A band-filling lower bound for the Hubbard model on the honeycomb lattice at n = 7/8

Spin-½ electrons move on an infinite two-dimensional lattice with sites A and B in each cell. Each cell's bonds, with the far end's cell offset in brackets, are A–B, B–A(1,0), B–A(0,1). Each site has three bonds.

  H = −Σ_bonds t T_ij + Σ_sites U d_i,

with T_ij = Σ_σ (c†_iσ c_jσ + h.c.), n_i = n_i↑ + n_i↓ and d_i = n_i↑ n_i↓. Here t = 1 and U = 4. There are n = 7/8 electrons per site, or 7/4 per cell, and e is the ground-state energy per site. How well does Pauli's principle for the Hubbard operators bound e?

Bounds are rounded outwards (lower ones down, upper ones up). Gaps and percentages come from the printed numbers.

All sites are equivalent, so a ground state averaged over lattice symmetries and spin rotations has ⟨n_iσ⟩ = 7/16. Split c_σ into ξ_σ = c_σ(1 − n_−σ) and η_σ = c_σ n_−σ. Their mean anticommutators are 9/16 and 7/16, with no cross term. On a site Σ_σ η†η = 2d and ξ†η = 0, so for any μ and λ, H − μN is a quadratic form in (ξ, η). Each level ε of the hopping matrix gives it the block [[ε − μ, ε − λ], [ε − λ, ε − μ + 2]]. Since 0 ≤ A†A ≤ {A, A†} for any sum A of these operators, the matching block of occupations lies between 0 and diag(9/16, 7/16). Its least energy f is the sum of the negative eigenvalues of that diagonal matrix times the form's block. They solve E² − τE + D = 0, with τ the product's trace and D its determinant. With both spins,
  e ≥ 0.875μ + 2 avg f(ε),
where avg is the mean over the levels.

At wave vector k the levels solve ε² − 3 − 2 cos k₁ − 2 cos k₂ − 2 cos(k₁ − k₂) = 0. Let w sum the products of t over the walks of j steps from A to each site. By j:
    1: 1 on B(−1,0), B(0,−1), B. Σw² = 3.
    2: 3 on A; 1 on A(−1,0), A(−1,1), A(0,−1), A(0,1), A(1,−1), A(1,0). Σw² = 15.
    3: 5 on B(−1,0), B(0,−1), B; 2 on B(−1,−1), B(−1,1), B(1,−1); 1 on B(−2,0), B(−2,1), B(0,−2), B(0,1), B(1,−2), B(1,0). Σw² = 93.
    4: 15 on A; 8 on A(−1,0), A(−1,1), A(0,−1), A(0,1), A(1,−1), A(1,0); 2 on A(−2,1), A(−1,−1), A(−1,2), A(1,−2), A(1,1), A(2,−1); 1 on A(−2,0), A(−2,2), A(0,−2), A(0,2), A(2,−2), A(2,0). Σw² = 639.
    5: 31 on 3 sites; 18 on 3 sites; 11 on 6 sites; 3 on 6 sites; 2 on 3 sites; 1 on 6 sites. Σw² = 4653.
    6: 93 on A; 60 on 6 sites; 24 on 6 sites; 15 on 6 sites; 3 on 12 sites; 1 on 6 sites. Σw² = 35169.
The moment M_j = avg ε^j is (−1)^j w at the start, and M_2j = Σw². So M_2 = 3, M_4 = 15, M_6 = 93 and M_8 = 639, and odd ones vanish.

A site's |t| add up to 3, so x = ε/3 lies in [−1, 1], and any polynomial p(x) ≤ f there gives a bound. It suffices that p ≤ 0, p ≤ τ and p² − τp + D ≥ 0, which exact root isolation confirms. The mean of x^j is M_j/3^j.
  μ = 0.4, λ = −0.4: τ = ε + 0.475, D = (63/640)ε − 0.196875, p = −1.124x² + 1.292x − 0.39, and 0.35 + 2(−0.39 − 1.124 × 1/3) gives e ≥ −1.1794.
  μ = 0.3, λ = −0.4: τ = ε + 0.575, D = (189/1280)ε − 4221/25600, p = 0.565x⁴ + 0.122x³ − 1.649x² + 1.205x − 0.244, and 0.2625 + 2(−0.244 − 1.649 × 1/3 + 0.565 × 5/27) gives e ≥ −1.1156.
  μ = 0.3, λ = −0.5: τ = ε + 0.575, D = (63/640)ε − 1197/6400, p = −0.478x⁶ − 0.328x⁵ + 1.107x⁴ + 0.547x³ − 1.713x² + 1.058x − 0.251, and 0.2625 + 2(−0.251 − 1.713 × 1/3 + 1.107 × 5/27 − 0.478 × 31/243) gives e ≥ −1.0935.
For the last, with each entry rounded from its exact value:
ε | τ | D | roots | f | p
−3 | −2.425 | −0.482 | −2.610, 0.185 | −2.610 | −2.612
−2.25 | −1.675 | −0.409 | −1.891, 0.216 | −1.891 | −1.896
−1.5 | −0.925 | −0.335 | −1.203, 0.278 | −1.203 | −1.205
−0.75 | −0.175 | −0.261 | −0.606, 0.431 | −0.606 | −0.627
0 | 0.575 | −0.187 | −0.232, 0.807 | −0.232 | −0.251
0.75 | 1.325 | −0.113 | −0.081, 1.406 | −0.081 | −0.081
1.5 | 2.075 | −0.039 | −0.019, 2.094 | −0.019 | −0.030
2.25 | 2.825 | 0.034 | 0.012, 2.813 | 0 | −0.003
3 | 3.575 | 0.108 | 0.031, 3.544 | 0 | −0.058

Upper bounds come from trial states. Uncorrelated sites, filled at random so as to minimize just the on-site terms, have energy 0. A Hartree–Fock state in a tripled cell (local spins up to 0.27, hardly any net spin, densities that differ by up to 0.13 on equivalent sites) gives e ≤ −0.7596. Separate strips holding 11/12 of the bonds, in matrix-product states of bond dimension 120, give e ≤ −0.8298. A gap is the distance from a lower bound to −0.8298, relative to the energy 0.8298 gained over the uncorrelated sites.

Higher degrees use longer walks:
highest degree allowed | μ | λ | lower bound | gap | seconds
2 | 0.4 | −0.4 | −1.1794 | 42% | 0.2
4 | 0.3 | −0.4 | −1.1156 | 34% | 0.2
6 | 0.3 | −0.5 | −1.0935 | 32% | 0.3
8 | 0.26 | −0.56 | −1.0822 | 30% | 0.3
12 | 0.22 | −0.57 | −1.0775 | 30% | 0.3
16 | 0.23 | −0.58 | −1.0769 | 30% | 0.4
24 | 0.22 | −0.57 | −1.0767 | 30% | 0.8

Bounding the two parts of H separately gives −1.5144 for the free band (at degree 24) and 0 for the on-site term, a gap of 83%. The table's last row closes 64% of that. With λ = μ, so that no multiple of ξ†η = 0 is added to H − μ Σ c†c, degree 24 gives −1.3082 in place of −1.0767.

Anderson's bound instead spreads one cell of H − μN over equivalent terms of an operator h on the sites A01 B01 A02 B10 A11 B11, numbered from 1, and takes its lowest level over all particle numbers. Sites are named by position, so B10 is site B of cell (1,0). The best weights, at μ = 1.03, round to
  h = −1.96(T_12 + T_23 + T_45 + T_56)/4 − 1.04 T_25 + 1.62(d_1 + d_3 + d_4 + d_6)/4 + 6.38(d_2 + d_5)/2 − 0.39(n_1 + n_3 + n_4 + n_6)/4 − 1.67(n_2 + n_5)/2.
With 0, 1, 2, … electrons the lowest levels are about 0.00, −2.11, −3.45, −3.80, −4.085, −4.084, −4.086, −3.84, −3.60, −2.97, −2.26, 0.34, 3.88. The proved minimum gives e ≥ [−4.0857 + 1.03 × 1.75]/2 = −1.1416. A separate certificate, not shown, has less rounded coefficients, and its own minimum over all particle numbers gives −1.1415.
Below, n varies, and new upper bounds are from mean-field states.
n | separate parts | degree 24 | cluster | upper bound
1/4 | −0.6457 | −0.6343 | −0.7164 | −0.5798
1/2 | −1.0993 | −1.0238 | −1.1519 | −0.8430
3/4 | −1.4048 | −1.1479 | −1.2378 | −0.8500
7/8 | −1.5144 | −1.0767 | −1.1415 | −0.8298
1 | −1.5761 | −0.9101 | −0.9617 | −0.6738
The cluster never beats the degree-24 bound here.

Result: −1.0767 ≤ e ≤ −0.8298, a gap of 30%. The lower bound comes from band filling at degree 24, by a separate certificate that is not shown. The best mean-field energy found, −0.7596, is too high by 0.0702 to 0.3171.